Weighted cluster bounds for the extended Hubbard model on the three-leg ladder at n = 1

Spin-½ electrons move on an infinite one-dimensional lattice with sites A, B and C in each cell. Each cell's bonds, with the far end's cell offset in brackets, are of three types:
  α (legs): A–A(1), C–C(1)
  β (legs): B–B(1)
  γ (rungs): A–B, B–C
Coordination numbers are 3 for A and C, and 4 for B.

  H = Σ_bonds [−t T_ij + V q_i q_j] + Σ_sites (U/2) q_i²,

with T_ij = Σ_σ (c†_iσ c_jσ + h.c.) and q_i = n_i − 1. Here t = 1, V = 1 and U = 1. There is n = 1 electron per site, and e is the ground-state energy per site. How well do clusters of 2 to 7 sites bound e from below?

Bounds are rounded outwards (lower ones down, upper ones up), and levels are rounded down unless marked “about”. Unless stated otherwise, gaps and percentages come from the printed numbers.

Single bonds. Sharing each site's terms equally among its bonds writes H as a sum of two-site operators h.
  α, 2 per cell (1 = A, 2 = A): h = −T_12 + q_1 q_2 + (1/6)(q_1² + q_2²). With N = 0 to 4 electrons the lowest levels are 4/3, −5/6, −1/3 − (1/3)√37 ≥ −2.3610, −5/6 and 4/3.
  β, 1 per cell (1 = B, 2 = B): h = −T_12 + q_1 q_2 + 0.125(q_1² + q_2²). The levels are 1.25, −0.875, −0.375 − 0.125√265 ≥ −2.4099, −0.875 and 1.25.
  γ, 2 per cell (1 = A, 2 = B): h = −T_12 + q_1 q_2 + (1/6) q_1² + 0.125 q_2². The levels are 31/24, 7/48 − (1/48)√2305 ≥ −0.8544, −2.3853, 7/48 − (1/48)√2305 ≥ −0.8544 and 31/24.
The minima add, so e ≥ [2 × (−2.361) − 2.4099 + 2 × (−2.3853)]/3 = −3.9675.

Upper bounds come from trial states. Uncorrelated sites, filled at random so as to minimize just the on-site terms, have energy 0. A Hartree–Fock state in a doubled cell (densities that differ by up to 1.63 on equivalent sites) gives e ≤ −1.7720. Matrix-product states of bond dimension 16, 40 and 100 give e ≤ −1.7443, −1.7719 and −1.7756. A gap is the distance from a lower bound to −1.7756, relative to the energy 1.7756 gained over the uncorrelated sites.

Anderson's clusters. Averaging a ground state over the lattice's symmetries keeps its energy and gives equivalent terms equal means. The equivalent sites are A ~ C. So if a cluster operator h has the same total coefficient, for each type of term, as one cell of H, then 3e = ⟨h⟩, which is at least the lowest level λ of h over all sectors of particle number and Sᶻ. Particle–hole symmetry makes a chemical potential unnecessary. A cluster's means refer to the lowest state of h, or to a mixture if there are several. Several clusters (I, II, …) may share h, and then their λ add. In equal sharing, each of them counts once for every symmetric copy that it has per cell. The table gives the lower bound on e when each total is shared equally, and when the shares are optimized. Sites are named by position, so B1 is site B of cell 1.
row | sites | shape | bonds | largest sector | equal weights | optimized | gap | seconds
(a) | A0 B0 A1; A0 B0 B1 | path; path | 1α 1γ; 1β 1γ | 9 | −2.7488 | −2.6952 | 52% | 0.1
(b) | A0 B0 A1 B1 | 4-ring | 1α 1β 2γ | 36 | −2.3750 | −2.3750 | 34% | <0.1
(c) | A0 B0 C0 A1 B1 | 4-ring, one dangling site | 1α 1β 3γ | 100 | −2.4740 | −2.3598 | 33% | 0.2
(d) | A0 B0 A1 B1 A2 | 4-ring, one dangling site | 2α 1β 2γ | 100 | −2.1348 | −2.0381 | 15% | 0.2
(e) | A0 B0 C0 A1 B1 C1 | two 4-rings | 2α 1β 4γ | 400 | −2.3479 | −2.3479 | 32% | 0.1
(f) | A0 A1 B1 A2 B2 A3 | 4-ring, two dangling sites | 3α 1β 2γ | 400 | −2.1752 | −2.0275 | 14% | 0.3
(g) | A0 B0 C0 A1 B1 C1 B2 | two 4-rings, one dangling site | 2α 2β 4γ | 1225 | −2.2297 | −2.1842 | 23% | 0.9
(h) | A0 B0 A1 B1 C1 A2 B2 | two 4-rings, one dangling site | 2α 2β 4γ | 1225 | −2.0740 | −1.9228 | 8.3% | 1
With equal weights (c), (e), (f) and (g) each lose to some smaller cluster. Optimized, (d) with 5 sites beats every equal-weight row. At equal size, optimized (f) beats (e) despite having fewer bonds.

Number the sites as listed, from 1. Row (a) has bonds α 13, γ 12 in I and β 23, γ 12 in II. Its optimized weights round to
  h on I = −2 T_13 − 1.32 T_12 + 0.13 q_1² + 0.7 q_3² + 0.33 q_2² + 2 q_1 q_3 + 1.37 q_1 q_2.
  h on II = −T_23 − 0.68 T_12 + 0.17 q_1² − 0.11 q_2² + 0.28 q_3² + q_2 q_3 + 0.63 q_1 q_2.
With 0, 1, 2, … electrons the lowest levels are about 4.53, −0.90, −5.293, −5.292, −5.293, −0.90, 4.53 on I; 1.97, −0.59, −2.793, −2.793, −2.793, −0.59, 1.97 on II. The proved minima give e ≥ [−5.2926 − 2.7932]/3 ≥ −2.6953. A separate certificate, not shown, has less rounded coefficients, and its own minima over all particle numbers give −2.6952.

Row (d) has bonds α 13 35, β 24, γ 12 34. Its optimized weights round to
  h = −1.11 T_13 − 0.89 T_35 − T_24 − 0.79 T_12 − 1.21 T_34 + 1.01 q_1² − 0.45 q_3² + 0.44 q_5² − 0.5 q_2² + q_4² + 1.57 q_1 q_3 + 0.43 q_3 q_5 + q_2 q_4 + 0.14 q_1 q_2 + 1.86 q_3 q_4.
The levels are about 6.50, 1.14, −3.54, −4.79, −6.114, −6.113, −6.114, −4.79, −3.54, 1.14, 6.50. The proved minimum gives e ≥ −6.1144/3 ≥ −2.0382. A separate certificate with less rounded coefficients gives −2.0381.

Row (f) has bonds α 12 24 46, β 35, γ 23 45. Its optimized weights round to
  h = −0.93(T_12 + T_46)/2 − 1.07 T_24 − T_35 − 2(T_23 + T_45)/2 + 0.35(q_1² + q_6²)/2 + 0.65(q_2² + q_4²)/2 + 0.5(q_3² + q_5²)/2 + 0.32(q_1 q_2 + q_4 q_6)/2 + 1.68 q_2 q_4 + q_3 q_5 + 2(q_2 q_3 + q_4 q_5)/2.
The levels are about 6.50, 1.61, −2.49, −4.12, −5.59, −5.97, −6.082, −5.97, −5.59, −4.12, −2.49, 1.61, 6.50. The proved minimum gives e ≥ −6.0824/3 ≥ −2.0275.

Row (h) has bonds α 13 36, β 24 47, γ 12 34 45 67. In its certificate, h is the sum over rows of the coefficient times the average of the operators.
operators | equal share | mean at equal shares (uncertified) | optimized coefficient, rounded
T_ij on γ bonds, total −2:
  T_12, T_67 | 1/2 | 1.01 | −0.51
  T_34 | 1/4 | 0.16 | −1.13
  T_45 | 1/4 | 1.16 | −0.36
q_i² on A and C, total 1:
  q_1², q_6² | 1/2 | 0.67 | 0.53
  q_3² | 1/4 | 0.66 | 0.29
  q_5² | 1/4 | 0.79 | 0.18
q_i² on B, total 0.5:
  q_2², q_7² | 2/3 | 0.74 | 0.12
  q_4² | 1/3 | 0.69 | 0.38
q_i q_j on γ bonds, total 2:
  q_1 q_2, q_6 q_7 | 1/2 | −0.53 | −0.31
  q_3 q_4 | 1/4 | −0.33 | 1.98
  q_4 q_5 | 1/4 | −0.61 | 0.33
The terms that leave no choice add −2(T_13 + T_36)/2 − (T_24 + T_47)/2 + 2(q_1 q_3 + q_3 q_6)/2 + (q_2 q_4 + q_4 q_7)/2.
The levels are about 6.50, 1.00, −3.48, −4.44, −5.18, −5.47, −5.768, −5.768, −5.768, −5.47, −5.18, −4.44, −3.48, 1.00, 6.50. The proved minimum gives e ≥ −5.7685/3 ≥ −1.9229. A separate certificate with less rounded coefficients gives −1.9228. Equal weights let ⟨T_45⟩ exceed ⟨T_34⟩ by 1.00, and the optimum brings both to about 0.71.

Reweighting (h) gains 0.1512, or 51% of its gap at equal weights. By the unrounded bounds of separate runs, reweighting only T_ij gives 60% of that gain, only q_i q_j gives 34% and only q_i² gives 5%. Reweighting all but T_ij gives 47%, all but q_i q_j gives 80% and all but q_i² gives 99%.

The gap 0.1472 of (h) splits among the terms of H by the difference of their uncertified means:
term | coefficient per site | mean in the bound | in the best trial state | part of the gap
T_ij on α bonds | −2/3 | 1.0656 | 0.7540 | 0.2077
T_ij on β bonds | −1/3 | 0.8399 | 0.5048 | 0.1117
T_ij on γ bonds | −2/3 | 0.7097 | 0.5856 | 0.0827
q_i² on A and C | 1/3 | 0.6712 | 0.7955 | 0.0414
q_i² on B | 1/6 | 0.7033 | 0.8270 | 0.0206
q_i q_j on α bonds | 2/3 | −0.4917 | −0.6644 | −0.1151
q_i q_j on β bonds | 1/3 | −0.5058 | −0.6884 | −0.0609
q_i q_j on γ bonds | 2/3 | −0.4557 | −0.6674 | −0.1411
These approximate parts add up to 0.1470.

Result: −1.9228 ≤ e ≤ −1.7756, a gap of 8.3%. The lower bound comes from the separate certificate for row (h).